A local energy with a node for a quartic potential in four dimensions

(a) A particle in four dimensions has H = −∇² + V with V = r⁴ (ħ²/2m = 1). E₀ < E₁ < … are its levels with angular momentum ℓ = 1. Bound the excited level E₁.
(b) As in (a), with ℓ = 2.
(c) As in (a), with ℓ = 3.

Bounds are rounded outwards (lower ones down, upper ones up). Gaps and percentages come from the rounded numbers as printed.

(a) Writing ψ = rYf(r), with Y a spherical harmonic, makes f a radial function in 6 dimensions, with ∇²f = f″ + 5f′/r and weight r⁵.

Let ξ = P exp(−∫W dr) have one node. States that vanish at ξ's node form a subspace of codimension one, on which Barta's argument works on each side, so E₁ ≥ inf U with U = Hξ/ξ = V + div W − W² + (2WP′ − ∇²P)/P and div W = W′ + 5W/r. W is chosen to cancel the pole, and primes mean d/dr.

Take P = r² − 3/2 and W = 2r. Then
  2WP′ − ∇²P = 8r² − 12 = 8(r² − 3/2)
  V + div W − W² = r⁴ − 4r² + 12
  U = r⁴ − 4r² + 20
  U − 16 = r⁴ − 4r² + 4 = (r² − 2)² ≥ 0
so E₁ ≥ 16.

Upper bound. The eigenvalues of H on any two-dimensional subspace, its Ritz values, lie above E₀ and E₁ in turn. Take φ = √r·e^(−5r²/4) and the orthogonal χ = (r² − 7/5)φ. Matrix elements are taken as (g, Hh) = ∫(g′h′ + Vgh). Averaging over the normalized φ², ⟨rⁿ⁺²⟩/⟨rⁿ⟩ = (n + 7)/5, so ⟨1/r²⟩ = 1, ⟨r²⟩ = 7/5, ⟨r⁴⟩ = 63/25, ⟨r⁶⟩ = 693/125 and ⟨r⁸⟩ = 9009/625. Then
  (φ, Hφ) = ⟨r⁴ + 25r²/4 − 5/2 + 1/(4r²)⟩ = 63/25 + 35/4 − 5/2 + 1/4 = 451/50
  (φ, Hχ) = ⟨r⁶ + 97r⁴/20 − 65r²/4 + 19/4 − 7/(20r²)⟩ = 693/125 + 6111/500 − 91/4 + 19/4 − 7/20 = −73/125
  (χ, Hχ) = ⟨r⁸ + 69r⁶/20 − 701r⁴/25 + 79r²/2 − 42/5 + 49/(100r²)⟩ = 9009/625 + 47817/2500 − 44163/625 + 553/10 − 42/5 + 49/100 = 6419/625
  ‖χ‖² = ⟨r⁴ − 14r²/5 + 49/25⟩ = 63/25 − 98/25 + 49/25 = 14/25
The Ritz values solve (E − 451/50)(E − 917/50) = 5329/8750, so E₀ ≤ 342/25 − √((233/50)² + 5329/8750) < 8.96 and E₁ ≤ 342/25 + √((233/50)² + 5329/8750) < 18.41.

So 16.00 ≤ E₁ ≤ 18.41, a gap of 26% of the spacing E₁ − E₀ (9.38). Numerically (uncertified) E₁ ≈ 18.310. On the same scale the lower bound misses it by 25%, and the upper by 1.1%.

(b) Writing ψ = r²Yf(r), with Y a spherical harmonic, makes f a radial function in 8 dimensions, with ∇²f = f″ + 7f′/r and weight r⁷.

States that vanish at ξ's node form a subspace of codimension one, on which Barta's argument works on each side, so E₁ ≥ inf U with U = Hξ/ξ = V + div W − W² + (2WP′ − ∇²P)/P and div W = W′ + 7W/r.

Take P = r² − 2 and W = 2r. Then
  2WP′ − ∇²P = 8r² − 16 = 8(r² − 2)
  V + div W − W² = r⁴ − 4r² + 16
  U = r⁴ − 4r² + 24
  U − 20 = r⁴ − 4r² + 4 = (r² − 2)² ≥ 0
so E₁ ≥ 20.

Upper bound. Take φ = √r·e^(−5r²/4) and the orthogonal χ = (r² − 9/5)φ. Averaging over the normalized φ², ⟨rⁿ⁺²⟩/⟨rⁿ⟩ = (n + 9)/5, so ⟨1/r²⟩ = 5/7, ⟨r²⟩ = 9/5, ⟨r⁴⟩ = 99/25, ⟨r⁶⟩ = 1287/125 and ⟨r⁸⟩ = 3861/125. Then
  (φ, Hφ) = ⟨r⁴ + 25r²/4 − 5/2 + 1/(4r²)⟩ = 99/25 + 45/4 − 5/2 + 5/28 = 4511/350
  (φ, Hχ) = ⟨r⁶ + 89r⁴/20 − 75r²/4 + 23/4 − 9/(20r²)⟩ = 1287/125 + 8811/500 − 135/4 + 23/4 − 9/28 = −353/875
  (χ, Hχ) = ⟨r⁸ + 53r⁶/20 − 794r⁴/25 + 107r²/2 − 63/5 + 81/(100r²)⟩ = 3861/125 + 68211/2500 − 78606/625 + 963/10 − 63/5 + 81/140 = 72981/4375
  ‖χ‖² = ⟨r⁴ − 18r²/5 + 81/25⟩ = 99/25 − 162/25 + 81/25 = 18/25
The Ritz values solve (E − 4511/350)(E − 8109/350) = 124609/551250, so E₀ ≤ 631/35 − √((257/50)² + 124609/551250) < 12.9 and E₁ ≤ 631/35 + √((257/50)² + 124609/551250) < 23.2.

So 20.0 ≤ E₁ ≤ 23.2, a gap of 31% of the spacing E₁ − E₀ (10.2). Numerically (uncertified) E₁ ≈ 23.03. On the same scale the lower bound misses it by 30%, and the upper by 1.7%.

(c) Writing ψ = r³Yf(r), with Y a spherical harmonic, makes f a radial function in 10 dimensions, with ∇²f = f″ + 9f′/r and weight r⁹.

States that vanish at ξ's node form a subspace of codimension one, on which Barta's argument works on each side, so E₁ ≥ inf U with U = Hξ/ξ = V + div W − W² + (2WP′ − ∇²P)/P and div W = W′ + 9W/r.

Take P = r² − 2 and W = 5r/2. Then
  2WP′ − ∇²P = 10r² − 20 = 10(r² − 2)
  V + div W − W² = r⁴ − 25r²/4 + 25
  U = r⁴ − 25r²/4 + 35
  U − 126/5 = r⁴ − 25r²/4 + 49/5 = (r² − 25/8)² + 11/320 ≥ 0
so E₁ ≥ 126/5 = 25.2.

Upper bound. Take φ = r e^(−3r²/2) and the orthogonal χ = (r² − 2)φ. Averaging over the normalized φ², ⟨rⁿ⁺²⟩/⟨rⁿ⟩ = (n + 12)/6, so ⟨1/r²⟩ = 3/5, ⟨r²⟩ = 2, ⟨r⁴⟩ = 14/3, ⟨r⁶⟩ = 112/9 and ⟨r⁸⟩ = 112/3. Then
  (φ, Hφ) = ⟨r⁴ + 9r² − 6 + 1/r²⟩ = 14/3 + 18 − 6 + 3/5 = 259/15
  (φ, Hχ) = ⟨r⁶ + 7r⁴ − 30r² + 15 − 2/r²⟩ = 112/9 + 98/3 − 60 + 15 − 6/5 = −49/45
  (χ, Hχ) = ⟨r⁸ + 5r⁶ − 50r⁴ + 93r² − 36 + 4/r²⟩ = 112/3 + 560/9 − 700/3 + 186 − 36 + 12/5 = 838/45
  ‖χ‖² = ⟨r⁴ − 4r² + 4⟩ = 14/3 − 8 + 4 = 2/3
The Ritz values solve (E − 259/15)(E − 419/15) = 2401/1350, so E₀ ≤ 113/5 − √((16/3)² + 2401/1350) < 17.11 and E₁ ≤ 113/5 + √((16/3)² + 2401/1350) < 28.10.

So 25.20 ≤ E₁ ≤ 28.10, a gap of 27% of the spacing E₁ − E₀ (10.9). Numerically (uncertified) E₁ ≈ 27.964. On the same scale the lower bound misses it by 25%, and the upper by 1.2%.